Moment hierarchy for the mixed-field Ising antiferromagnet on a bond-depleted square lattice, J = (1, 0.2, 1), g = 2, h = 0.3

Spins 1/2 with Pauli matrices X, Y, Z sit on an infinite square lattice with 1/8 of its bonds removed. Its 2D cell has four sites (A1, A2, B1, B2), and B1(1,0) is B1 shifted by (1,0) cells. Each cell's seven bonds form three symmetry classes:
class 1, J₁ = 1: A1–B1, A1–B1(1,0), A2–B2, A2–B2(−1,0) (making chains)
class 2, J₂ = 0.2: A1–B2, A2–B1 (making dimers)
class 3, J₃ = 1: A1–A2(0,−1) (making dimers)
H = Σ J ZᵢZⱼ − h Σ Xᵢ − g Σ Zᵢ counts each bond once, with g = 2 and h = 0.3. Bound the ground-state energy per site, e.

Bounds and proved ranges are rounded outwards (lower ends down, upper ends up). Gaps and percentages come from the printed numbers.

Let z₁, z₂, z₃ be the means of ⟨ZZ⟩ over each class, x(A), x(B) those of ⟨X⟩ over each letter's sites and m(A), m(B) those of ⟨Z⟩ over each letter's sites. Then e = z₁ + 0.1 z₂ + 0.25 z₃ − 0.15 x(A) − 0.15 x(B) − m(A) − m(B). Squares give a first bound. Products are symmetrized, so that anticommuting strings cancel, and a string outside H is bounded by ±1.
Call A1 site 0 and B1, B1(1,0), B2, A2(0,−1) sites 1 to 4, with T₁ = Z₀Z₁+Z₀Z₂, T₂ = Z₀Z₃, T₃ = Z₀Z₄, T₄ = X₀ and T₅ = Z₀. For V = −1.44 − 0.49 T₁ − 0.11 T₂ − 0.52 T₃ + 0.33 T₄ + T₅,
  0 ≤ V² = 2.0736 + 1.4112 T₁ + 0.3168 T₂ + 1.4976 T₃ − 0.9504 T₄ − 2.88 T₅ + 0.2401 T₁² + 0.1078 T₁T₂ + 0.5096 T₁T₃ − 0.3234 T₁T₄ − 0.98 T₁T₅ + 0.0121 T₂² + 0.1144 T₂T₃ − 0.0726 T₂T₄ − 0.22 T₂T₅ + 0.2704 T₃² − 0.3432 T₃T₄ − 1.04 T₃T₅ + 0.1089 T₄² + 0.66 T₄T₅ + T₅².
On average T₁ = 2z₁, T₂ = z₂, T₃ = z₃, T₄ = x(A), T₅ = m(A), T₁² ≤ 4, T₁T₂ ≤ 2, T₁T₃ ≤ 2, T₁T₄ = 0, T₁T₅ = 2m(B), T₂² = 1, T₂T₃ ≤ 1, T₂T₄ = 0, T₂T₅ = m(B), T₃² = 1, T₃T₄ = 0, T₃T₅ = m(A), T₄² = 1, T₄T₅ = 0 and T₅² = 1, so 2.8224 z₁ + 0.3168 z₂ + 1.4976 z₃ − 0.9504 x(A) − 3.92 m(A) − 2.18 m(B) ≥ −5.7746.
Call B1 site 0 and A1, A1(−1,0), A2 sites 1 to 3, with T₁ = Z₀Z₁+Z₀Z₂, T₂ = Z₀Z₃, T₃ = X₀ and T₄ = Z₀. For V = −1.35 − 0.5 T₁ − 0.09 T₂ + 0.26 T₃ + T₄,
  0 ≤ V² = 1.8225 + 1.35 T₁ + 0.243 T₂ − 0.702 T₃ − 2.7 T₄ + 0.25 T₁² + 0.09 T₁T₂ − 0.26 T₁T₃ − T₁T₄ + 0.0081 T₂² − 0.0468 T₂T₃ − 0.18 T₂T₄ + 0.0676 T₃² + 0.52 T₃T₄ + T₄².
On average T₁ = 2z₁, T₂ = z₂, T₃ = x(B), T₄ = m(B), T₁² ≤ 4, T₁T₂ ≤ 2, T₁T₃ = 0, T₁T₄ = 2m(A), T₂² = 1, T₂T₃ = 0, T₂T₄ = m(A), T₃² = 1, T₃T₄ = 0 and T₄² = 1, so 2.7 z₁ + 0.243 z₂ − 0.702 x(B) − 2.18 m(A) − 2.7 m(B) ≥ −4.0782.
Multiplying by 0.1363 and 0.2137 and adding gives e ≥ −1.65859 + R, with the remainder R = 0.03832 z₁ + 0.0049 z₂ + 0.04588 z₃ − 0.02047 x(A) + 0.00002 x(B) + 0.00017 m(A) − 0.12588 m(B) (rounded away from zero). Since z₁ ≥ −1, z₂ ≥ −1, z₃ ≥ −1, x(A) ≤ 1, x(B) ≥ −1, m(A) ≥ −1 and m(B) ≤ 1, R ≥ −0.23564. So e ≥ −1.8943.

Any state bounds e from above. These repeat a unit along the given cell vectors, perhaps with commuting or disjoint gates on top, so that interval arithmetic can evaluate them on the infinite lattice.
optimized unit | repeated by | e ≤
eight unentangled spins | (1,2) (1,0) | −1.4047
eight spins with 14 commuting gates exp(−iθSᶻSᶻ), one a bond, in local axes | (1,2) (1,0) | −1.4051
one 16-site cluster | (2,0) (0,2) | −1.4050
one 16-site cluster joined by three 4-site gates | (2,0) (0,2) | −1.4051

The matrix ⟨P†Q⟩ over any list of operators is positive semidefinite in every state. A ground state averaged over symmetries keeps its energy, so entries can be equated under translations and 4 point operations, and many vanish or coincide by spin symmetries and time reversal. Optimizing over the remaining entries, or moments, is a semidefinite program, whose dual certificate is verified in interval arithmetic. Lists are centred on A1 and B1, with 1 included, and reach is the sum of an operator's sites' distances from the centre, in bonds. For example, with A1, B1, B2, A2(0,−1) as sites 0 to 3, the matrix's real part includes
P \ Q | Z₀ | Z₁ | Z₂ | Z₃ | iY₀
Z₀ | 1 | z₁ | z₂ | z₃ | x(A)
Z₁ | z₁ | 1 | ⟨Z₁Z₂⟩ | ⟨Z₁Z₃⟩ | 0
Z₂ | z₂ | ⟨Z₁Z₂⟩ | 1 | ⟨Z₂Z₃⟩ | 0
Z₃ | z₃ | ⟨Z₁Z₃⟩ | ⟨Z₂Z₃⟩ | 1 | 0
iY₀ | x(A) | 0 | 0 | 0 | 1

rung | operators added (how many at each centre) | moments | e ≥ | relative gap to −1.4051 | seconds
1 | X, Y, Z to reach 1 (15+12); H's own bond strings to reach 1 (4+3) | 60 | −1.4215 | 1.2% | <0.1
2 | X, Y, Z to reach 3 (66+69); H's own bond strings to reach 5 (29+27) | 566 | −1.4164 | 0.80% | 0.3
3 | other Pauli strings on bonds to reach 1 (32+24) | 1311 | −1.4060 | 0.064% | 1
4 | X, Y, Z to reach 4 (111+108); H's own bond strings to reach 9 (80+75); other Pauli strings on bonds to reach 3 (104+96) | 4289 | −1.4055 | 0.028% | 37

Starting from rung 3's −1.4060, each group of operators is either dropped or extended by one shell, and the extensions' gains were used to choose rung 4:
operators | e ≥ if dropped | next reach (how many) | moments | e ≥ if extended
X, Y, Z | −1.4083 | 4 (111+108) | 1893 | −1.4060
H's own bond strings | −1.4064 | 7 (49+52) | 1658 | −1.4060
other Pauli strings on bonds | −1.4164 | 3 (104+96) | 2726 | −1.4055

Rung 4 raises the −1.8943 worked out above to −1.4055, with a separate certificate that isn't printed. So −1.4055 ≤ e ≤ −1.4051. Diagonalizing 16 sites with periods (2,0) (1,2) gives an uncertified −1.4052. Minimizing and maximizing a mean under rung 3 and e ≤ −1.4051 bounds it too.
symmetry-averaged mean | rung 4, uncertified | best trial state | proved range
z₁ | −0.746 | −0.750 | −0.802 to −0.676
z₂ | −0.745 | −0.749 | −0.800 to −0.673
z₃ | −0.964 | −0.966 | not run
x(A) | 0.170 | 0.164 | not run
x(B) | 0.460 | 0.459 | not run
m(A) | 0.013 | 0.013 | not run
m(B) | 0.236 | 0.232 | 0.180 to 0.305
ZZ on A1–A2 (2 steps) | 0.961 | not run | 0.901 to 0.979
ZZ on A1–B2(0,−1) (2 steps) | 0.751 | not run | 0.683 to 0.807
ZZ on A1–A1(0,1) (3 steps) | −0.961 | not run | −0.978 to −0.901
ZZ on A1–B2(1,0) (3 steps) | −0.743 | not run | not run
ZZ on A1–B1(1,1) (4 steps) | 0.748 | not run | not run

At other values of h, rung 3 and a state with commuting gates, its repeating unit and angles chosen afresh for each row, give these bounds, beside some of the rung's uncertified means:
h | e ≥ | e ≤ | relative gap | x(A) | x(B) | ZZ on A1–A2
0.1 | −1.3576 | −1.3574 | 0.015% | 0.05 | 0.24 | 1.00
0.5 | −1.4816 | −1.4774 | 0.28% | 0.32 | 0.54 | 0.85
0.7 | −1.5777 | −1.5676 | 0.64% | 0.47 | 0.58 | 0.69
1.1 | −1.8232 | −1.7985 | 1.4% | 0.73 | 0.65 | 0.32